The best order of 6 unequal ions in a linear harmonic trap

6 classical particles move on the x axis: 2 of kind A (charge q = 1, trap energy 0.5x²), 2 of kind B (charge q = 3, trap energy 1.5x²), 1 of kind C (charge q = 4, trap energy 2x²) and 1 of kind D (charge q = 9, trap energy 4.5x²). A pair at distance r adds qq′/r. Find the order in the ground state, and enclose its energy E₀.

Bounds, including the cost of other orders, are rounded outwards (lower ones down, upper ones up), and the closest rival's energy down and its slack up. Percentages come from the printed bounds.

Clusters first. Write each trap energy as kx²/2. The k total 21, so Lagrange's identity bounds the trap energy below by Σ_pairs kk′r²/42, and each pair can be minimized alone.
pair | number | energy | best r | minimum
AA | 1 | (1/42)r² + 1/r | 2.759 | 0.5437
AB | 4 | (1/14)r² + 3/r | 2.759 | 1.6311
AC | 2 | (2/21)r² + 4/r | 2.759 | 2.1748
AD | 2 | (3/14)r² + 9/r | 2.759 | 4.8932
BB | 1 | (3/14)r² + 9/r | 2.759 | 4.8932
BC | 2 | (2/7)r² + 12/r | 2.759 | 6.5243
BD | 2 | (9/14)r² + 27/r | 2.759 | 14.6796
CD | 1 | (6/7)r² + 36/r | 2.759 | 19.5728
So E₀ ≥ 88.07. The sum of a triple's three such pair energies has the minimum (certified as below) ABA 4.080 (×2), ACA 5.184 (×1), ADA 10.656 (×1), ABB 8.834 (×2), ACB 11.074 (×4), ADB 22.099 (×4), ADC 27.788 (×2), BCB 19.859 (×1), BDB 36.717 (×1), BDC 43.942 (×2). Each pair lies in 4 triples, and dividing the total by 4 gives E₀ ≥ 93.59. The 15 clusters of 4, divided by 6, give 99.04. The 6 clusters of 5, divided by 4, give 103.46.

In a fixed order each pair energy is convex in x′ − x, so it lies above its tangent at trial positions, a constant force qq′/r². The particles then decouple. With G the net force on one from the others, minimizing kx²/2 − Gx gives E ≥ E_trial − Σ (kx − G)²/(2k) for that whole order. Take ABCDBA at −3.66, −2.54, −1.21, 0.59, 2.41, 3.56. For each later particle, a row gives the distance, the pair energy and the force on that particle.
A₁ | 1.12, 2.678571, 2.3916 | 2.45, 1.632653, 0.6664 | 4.25, 2.117647, 0.4983 | 6.07, 0.494234, 0.0814 | 7.22, 0.138504, 0.0192
B₂ | 1.33, 9.022556, 6.7839 | 3.13, 8.626198, 2.756 | 4.95, 1.818182, 0.3673 | 6.1, 0.491803, 0.0806
C₃ | 1.8, 20, 11.1111 | 3.62, 3.314917, 0.9157 | 4.77, 0.838574, 0.1758
D₄ | 1.82, 14.835165, 8.1512 | 2.97, 3.030303, 1.0203
B₅ | 1.15, 2.608696, 2.2684
particle | G | kx | slack
A₁ | −3.6569 | −3.66 | 4.8×10⁻⁶
B₂ | −7.5962 | −7.62 | 9.4×10⁻⁵
C₃ | −4.7523 | −4.84 | 0.00096
D₄ | 5.1939 | 5.31 | 0.00075
B₅ | 7.2472 | 7.23 | 4.9×10⁻⁵
A₆ | 3.5643 | 3.56 | 9.2×10⁻⁶
The rows' pair energies sum to 7.061609 + 19.958739 + 24.153491 + 17.865468 + 2.608696, and the trap adds 35.918800. The minimum for ABCDBA is therefore in [107.5649, 107.5669].

trial for ABCDBA | lower | upper | gap/E₀
equal spacing 1.4 from −3.6, matched to the equilibrium | 84 | 112 | 26%
equilibrium rounded to 0.1 | 107.33 | 107.60 | 0.25%
equilibrium rounded to 0.01 | 107.5649 | 107.5669 | 0.0019%
equilibrium rounded to 0.001 | 107.566440 | 107.566482 | 3.9×10⁻⁵%
Measured from the final upper bound, the cluster bounds leave 18%, 13%, 7.9% and 3.8%.

The closest rival, ABBDCA, taken at −3.67, −2.55, −1.35, 0.32, 2.24, 3.52, has the unbalanced forces 0.022, −0.091, 0.119, −4×10⁻⁵, −0.067, 0.028, so it can't go below its energy less its slack, 107.677 − 0.005 = 107.672. Certifying all 90 orders (up to reflection) at their equilibria, in interval arithmetic, took 0.2 s. The table has the lowest 14 and the highest two.
rank | order | spacings | E, at least
1 | ABCDBA | 1.12, 1.33, 1.79, 1.82, 1.15 | 107.566475
2 | ABBDCA | 1.12, 1.21, 1.67, 1.92, 1.29 | 107.676
3 | AACDBB | 0.76, 1.09, 1.85, 1.71, 1.30 | 107.761
4 | AABDCB | 0.76, 0.97, 1.74, 1.82, 1.43 | 107.764
5 | ABDBCA | 1.15, 1.82, 1.65, 1.30, 1.26 | 107.818
6 | ABADCB | 1.12, 0.91, 1.35, 1.82, 1.43 | 107.961
7 | ABCDAB | 1.12, 1.33, 1.79, 1.41, 0.98 | 108.037
8 | ACADBB | 1.26, 1.00, 1.33, 1.70, 1.30 | 108.102
9 | ABDCAB | 1.15, 1.82, 1.78, 0.96, 0.92 | 108.169
10 | AABDBC | 0.75, 0.97, 1.73, 1.68, 1.37 | 108.178
11 | ABDACB | 1.15, 1.82, 1.29, 0.94, 1.40 | 108.278
12 | ACBDAB | 1.26, 1.29, 1.65, 1.41, 0.98 | 108.291
13 | ACDBAB | 1.29, 1.91, 1.65, 0.85, 0.91 | 108.316
14 | ACDABB | 1.28, 1.91, 1.29, 0.84, 1.26 | 108.368
89 | CBBAAD | 1.30, 1.05, 0.73, 0.51, 1.22 | 113.32
90 | CBAABD | 1.28, 0.73, 0.48, 0.72, 1.60 | 113.60
The first equilibrium's energy is at most 107.566476. So 107.566475 ≤ E₀ ≤ 107.566476, and the ground state is ABCDBA. Any inequivalent order costs at least 0.10 more, about 0.093% of E₀.